Temple–Kato bounds from the top down for a quartic single well

(a) A particle on the line has H = −d²/dx² + V with V = x⁴ − x³ + x (ħ²/2m = 1). E₀ < E₁ < … are its levels. Starting from a crude lower bound on E₂, enclose E₁ and then E₀.
(b) As in (a), with V = x⁴ − x³ + 2x.

Bounds are rounded outwards (lower ones down, upper ones up), and energy variances are rounded up. Gaps and percentages come from the rounded numbers as printed.

(a) The harmonic potential V₀ = 49x²/16 − 49x/64 has levels eₙ = (7/4)(2n + 1) − 49/1024. Since
  V − V₀ + 3 = x⁴ − x³ − 49x²/16 + 113x/64 + 3 = (x² − x/2 − 5/3)² + (1/48)(x + 19/8)² + 965/9216 ≥ 0
min–max gives E₂ ≥ 8911/1024 − 3 = 5839/1024 > 17/3.

Write η for a state's mean energy and σ² for its variance. For χ = xφ with φ = e^(−7x²/8), (H − 4)χ = (x⁵ − x⁴ − 49x³/16 + x² + 5x/4)φ. Averaging over the normalized φ², x is Gaussian with mean 0 and variance 2/7, so ⟨x²⟩ = 2/7, ⟨x³⟩ = 0, ⟨x⁴⟩ = 12/49, ⟨x⁵⟩ = 0, ⟨x⁶⟩ = 120/343, ⟨x⁷⟩ = 0, ⟨x⁸⟩ = 240/343, ⟨x⁹⟩ = 0 and ⟨x¹⁰⟩ = 4320/2401. Then
  ‖χ‖² = ⟨x²⟩ = 2/7
  (χ, (H − 4)χ) = ⟨x⁶ − x⁵ − 49x⁴/16 + x³ + 5x²/4⟩ = 120/343 − 3/4 + 5/14 = −59/1372
  ‖(H − 4)χ‖² = ⟨x¹⁰ − 2x⁹ − 41x⁸/8 + 65x⁷/8 + 2529x⁶/256 − 69x⁵/8 − 213x⁴/32 + 5x³/2 + 25x²/16⟩ = 4320/2401 − 1230/343 + 37935/10976 − 639/392 + 25/56 = 37321/76832
so η₁ = 4 + (−59/1372)/(2/7) = 1509/392 and σ₁² = (37321/76832)/(2/7) − (59/392)² < 1.68. As (H − E₁)(H − 17/3) ≥ 0, E₁ ≥ 1509/392 − 1.68/(17/3 − 1509/392) > 2.924.

Now E₁ ≥ 23/8 serves in Temple's inequality for the lowest level. For ψ = φ = e^(−3x²/4), (H − 1)ψ = (x⁴ − x³ − 9x²/4 + x + 1/2)φ. Averaging over the normalized φ², x is Gaussian with mean 0 and variance 1/3, so ⟨x⟩ = 0, ⟨x²⟩ = 1/3, ⟨x³⟩ = 0, ⟨x⁴⟩ = 1/3, ⟨x⁵⟩ = 0, ⟨x⁶⟩ = 5/9, ⟨x⁷⟩ = 0 and ⟨x⁸⟩ = 35/27. Then
  (ψ, (H − 1)ψ) = ⟨x⁴ − x³ − 9x²/4 + x + 1/2⟩ = 1/3 − 3/4 + 1/2 = 1/12
  ‖(H − 1)ψ‖² = ⟨x⁸ − 2x⁷ − 7x⁶/2 + 13x⁵/2 + 65x⁴/16 − 11x³/2 − 5x²/4 + x + 1/4⟩ = 35/27 − 35/18 + 65/48 − 5/12 + 1/4 = 233/432
so η = 1 + 1/12 = 13/12 and σ² = 233/432 − (1/12)² = 115/216. Thus E₀ ≥ 13/12 − (115/216)/(23/8 − 13/12) = 1217/1548 > 0.786.

Since E₀ ≤ 13/12, also (H − 13/12)(H − E₁) ≥ 0, and χ gives Kato's E₁ ≤ 1509/392 + 1.68/(1509/392 − 13/12) < 4.457.

So 0.786 ≤ E₀ ≤ 1.084, a gap of 22% of the zero-point energy (1.36). Numerically (uncertified) E₀ ≈ 1.0421. On the same scale the lower bound misses it by 19%, and the upper by 3.1%. The interval 2.924 ≤ E₁ ≤ 4.457, around the numerical 3.6861, is 58% of the numerical spacing.

(b) The harmonic potential V₀ = 9x²/4 + 3x/4 has levels eₙ = (3/2)(2n + 1) − 1/16. Since
  V − V₀ + 25/16 = x⁴ − x³ − 9x²/4 + 5x/4 + 25/16 = (x² − x/2 − 5/4)² ≥ 0
min–max gives E₂ ≥ 119/16 − 25/16 = 47/8.

For χ = (1/4 + x)φ with φ = e^(−x²), (H − 4)χ = (x⁵ − 3x⁴/4 − 17x³/4 + x² + 5x/2 − 1/2)φ. Averaging over the normalized φ², x is Gaussian with mean 0 and variance 1/4, so ⟨x⟩ = 0, ⟨x²⟩ = 1/4, ⟨x³⟩ = 0, ⟨x⁴⟩ = 3/16, ⟨x⁵⟩ = 0, ⟨x⁶⟩ = 15/64, ⟨x⁷⟩ = 0, ⟨x⁸⟩ = 105/256, ⟨x⁹⟩ = 0 and ⟨x¹⁰⟩ = 945/1024. Then
  ‖χ‖² = ⟨x² + x/2 + 1/16⟩ = 1/4 + 1/16 = 5/16
  (χ, (H − 4)χ) = ⟨x⁶ − x⁵/2 − 71x⁴/16 − x³/16 + 11x²/4 + x/8 − 1/8⟩ = 15/64 − 213/256 + 11/16 − 1/8 = −9/256
  ‖(H − 4)χ‖² = ⟨x¹⁰ − 3x⁹/2 − 127x⁸/16 + 67x⁷/8 + 345x⁶/16 − 53x⁵/4 − 39x⁴/2 + 37x³/4 + 21x²/4 − 5x/2 + 1/4⟩ = 945/1024 − 13335/4096 + 5175/1024 − 117/32 + 21/16 + 1/4 = 2569/4096
so η₁ = 4 + (−9/256)/(5/16) = 311/80 and σ₁² = (2569/4096)/(5/16) − (9/80)² = 3191/1600. As (H − E₁)(H − 47/8) ≥ 0, E₁ ≥ 311/80 − (3191/1600)/(47/8 − 311/80) = 7337/2544 > 2.88.

Now E₁ ≥ 17/6 serves in Temple's inequality for the lowest level. For ψ = φ = e^(−(x + 1/4)²), (H − 1)ψ = (x⁴ − x³ − 4x² + 3/4)φ. Averaging over the normalized φ², x is Gaussian with mean −1/4 and variance 1/4, so ⟨x²⟩ = 5/16, ⟨x³⟩ = −13/64, ⟨x⁴⟩ = 73/256, ⟨x⁵⟩ = −281/1024, ⟨x⁶⟩ = 1741/4096, ⟨x⁷⟩ = −8485/16384 and ⟨x⁸⟩ = 57233/65536. Then
  (ψ, (H − 1)ψ) = ⟨x⁴ − x³ − 4x² + 3/4⟩ = 73/256 + 13/64 − 5/4 + 3/4 = −3/256
  ‖(H − 1)ψ‖² = ⟨x⁸ − 2x⁷ − 7x⁶ + 8x⁵ + 35x⁴/2 − 3x³/2 − 6x² + 9/16⟩ = 57233/65536 + 8485/8192 − 12187/4096 − 281/128 + 2555/512 + 39/128 − 15/8 + 9/16 = 47241/65536
so η = 1 − 3/256 = 253/256 and σ² = 47241/65536 − (3/256)² = 369/512. Thus E₀ ≥ 253/256 − (369/512)/(17/6 − 253/256) > 0.59.

Since E₀ ≤ 253/256, also (H − 253/256)(H − E₁) ≥ 0, and χ gives Kato's E₁ ≤ 311/80 + (3191/1600)/(311/80 − 253/256) < 4.58.

So 0.59 ≤ E₀ ≤ 0.99, a gap of 23% of the zero-point energy (1.76). Numerically (uncertified) E₀ ≈ 0.904. On the same scale the lower bound misses it by 18%, and the upper by 4.9%. The interval 2.88 ≤ E₁ ≤ 4.58, around the numerical 3.891, is 57% of the numerical spacing.